One electron on the bare nuclei of C₂H₄F₂S (SMILES CSC(F)F)

The 9 nuclei of C₂H₄F₂S are fixed by this idealized Z-matrix, in bohr and degrees:
C1
S2 C1 3.4
C3 S2 3.4 C1 98
F4 C3 2.55 S2 110 C1 −60
F5 C3 2.55 S2 110 C1 60
H6 C1 2.05 S2 111 C3 60
H7 C1 2.05 S2 109 C3 180
H8 C1 2.05 S2 111 C3 −60
H9 C3 2.05 S2 111 C1 180
One nonrelativistic electron in ℝ³ has H = −½Δ − Σ Zᵢ/rᵢ in atomic units. We enclose the deepest levels of this ion, C₂H₄F₂S⁴⁹⁺.

Bounds are rounded outwards (lower ones down, upper ones up). Percentages come from the printed numbers.

Near a nucleus Z, the other 8 attract by Φ + U₁ + U₂ + …, where the multipole Uₗ has the angular mean square (Mₗrˡ)²/(2l+1), so M₁ is the field. Its 1s level should be near e = −Z²/2 − Φ. Distances are shown rounded, but all sums use them unrounded.
S2: Φ = 2×6/3.4 + 2×9/4.90 + 3×1/4.56 + 1/4.51 ≈ 8.085, so e ≈ −136.085. The fields, 0.52 from C1, 0.52 from C3, 0.38 from F4, 0.38 from F5 and 4 more, combine to M₁ = 1.39; M₂ = 0.222 and M₃ = 0.079.
F4 and F5: Φ = 6/5.62 + 16/4.90 + 6/2.55 + 9/4.15 + 1/4.96 + 1/7.52 + 1/6.19 + 1/3.74 ≈ 9.620, so e ≈ −50.120. The fields at F4, 0.92 from C3, 0.67 from S2, 0.52 from F5, 0.19 from C1 and 4 more, combine to M₁ = 2.10; M₂ = 0.488 and M₃ = 0.145.

Cutting space into disjoint balls and their exterior, with Neumann conditions, lowers every level. For a nucleus alone in a ball of radius d, the slopes of hydrogen's regular s and p solutions at Zd give floors, in units of Z²: S (d = 0.9) has its first two levels above −0.501×256 and −0.127×256; F (d = 1.1) has its first two levels above −0.501×81 and −0.142×81; C (d = 0.7) has no level under −0.522×36; H (d = 0.5) has no level under −3.056. In S2's ball the others attract by at most Σ Z/(distance − 0.9) ≈ 2×6/2.5 + 2×9/3.998 + 3×1/3.66 + 1/3.61, which rounds up to 10.4. The exterior's potential is harmonic, so it is lowest on some ball's surface. For each ball, here are that attraction, the floors under its first two levels, and the floor under the potential on its surface.
ball | others | first | second | surface
C1 | 13.4 | −32.2 | – | −22.0
S2 | 10.4 | −138.7 | −43.0 | −28.2
C3 | 18.4 | −37.2 | – | −27.0
F4, F5 | 13.7 | −54.3 | −25.3 | −21.9
H9 (the worst H) | 14.7 | −17.8 | – | −16.7
So at most 3 levels lie under ρ = −43, set by S2's second level, and the ground energy is at least −138.7, against −1250 for the united atom. The balls tried give no ρ a full hartree above the 1s levels of C, so those aren't enclosed.

With that count, Temple's lower bound lies about σ²/(−43 − e) under the energy of a trial function with variance σ². A plain 1s has σ² ≈ M₁²/Z² + 9M₂²/2Z⁴ + 45M₃²/Z⁶. The factor 1 + Σ Uₗ(1/(lZ²) + r/((l+1)Z)), over l ≤ L, cancels those multipoles and gains about 9M₁²/4Z⁴ + 15M₂²/2Z⁶ + 525M₃²/8Z⁸.
S2: σ² ≈ 1.39²/256 + 0.222²/14564 + 0.079²/372827 ≈ 0.0076, and with every remainder bounded it is at most 0.0076, costing 0.0076/93.1 = 8.2×10⁻⁵. Polarizing gains 6.6×10⁻⁵ + 2.2×10⁻⁸ + 9.5×10⁻¹¹, and leaves σ² ≤ 3.7×10⁻⁶, 4.9×10⁻⁸, 3.2×10⁻⁸ for L = 1, 2, 3.
F4 and F5: σ² ≈ 2.10²/81 + 0.488²/1458 + 0.145²/11810 ≈ 0.055, and with every remainder bounded it is at most 0.055, costing 0.055/7.12 = 0.0077. Polarizing gains 0.0015 + 3.4×10⁻⁶ + 3.2×10⁻⁸, and leaves σ² ≤ 0.00025, 2.0×10⁻⁵, 1.8×10⁻⁵ for L = 1, 2, 3.

Lehmann's method treats the 3 functions together: if (H−λ)(H−ρ) is negative on the span of m of them, m levels lie between λ and ρ. Terms between sites are bounded by Cauchy–Schwarz. This and Ritz's upper bounds take 0.3 s of interval arithmetic. The table has each level's enclosure without polarization, its widths before rounding as L grows, and the best enclosure.
level | near | L=0 | widths at L=1, 2, 3 | best | width/Φ
1 | S2 | [−136.084653, −136.084572] | 4×10⁻⁸, 5×10⁻¹⁰, 3×10⁻¹⁰ | [−136.084637964, −136.084637963] | 1×10⁻⁸%
2 | F4/F5 | [−50.1277, −50.1199] | 3×10⁻⁵, 2×10⁻⁶, 2×10⁻⁶ | [−50.121458, −50.121455] | 3×10⁻⁵%
3 | F4/F5 | [−50.1277, −50.1199] | 3×10⁻⁵, 2×10⁻⁶, 2×10⁻⁶ | [−50.121458, −50.121455] | 3×10⁻⁵%

F4 and F5, 4.15 apart, have an element of H − e of at most 2×10⁻⁹ between their functions. Levels 2 and 3 aren't resolved, and differ by at most 3.0×10⁻⁶. To more digits S2's e is in [−136.0845721, −136.0845720], so level 1 lies between 6.58×10⁻⁵ and 6.60×10⁻⁵ below it. The balls' −138.7 was 1.9% too low.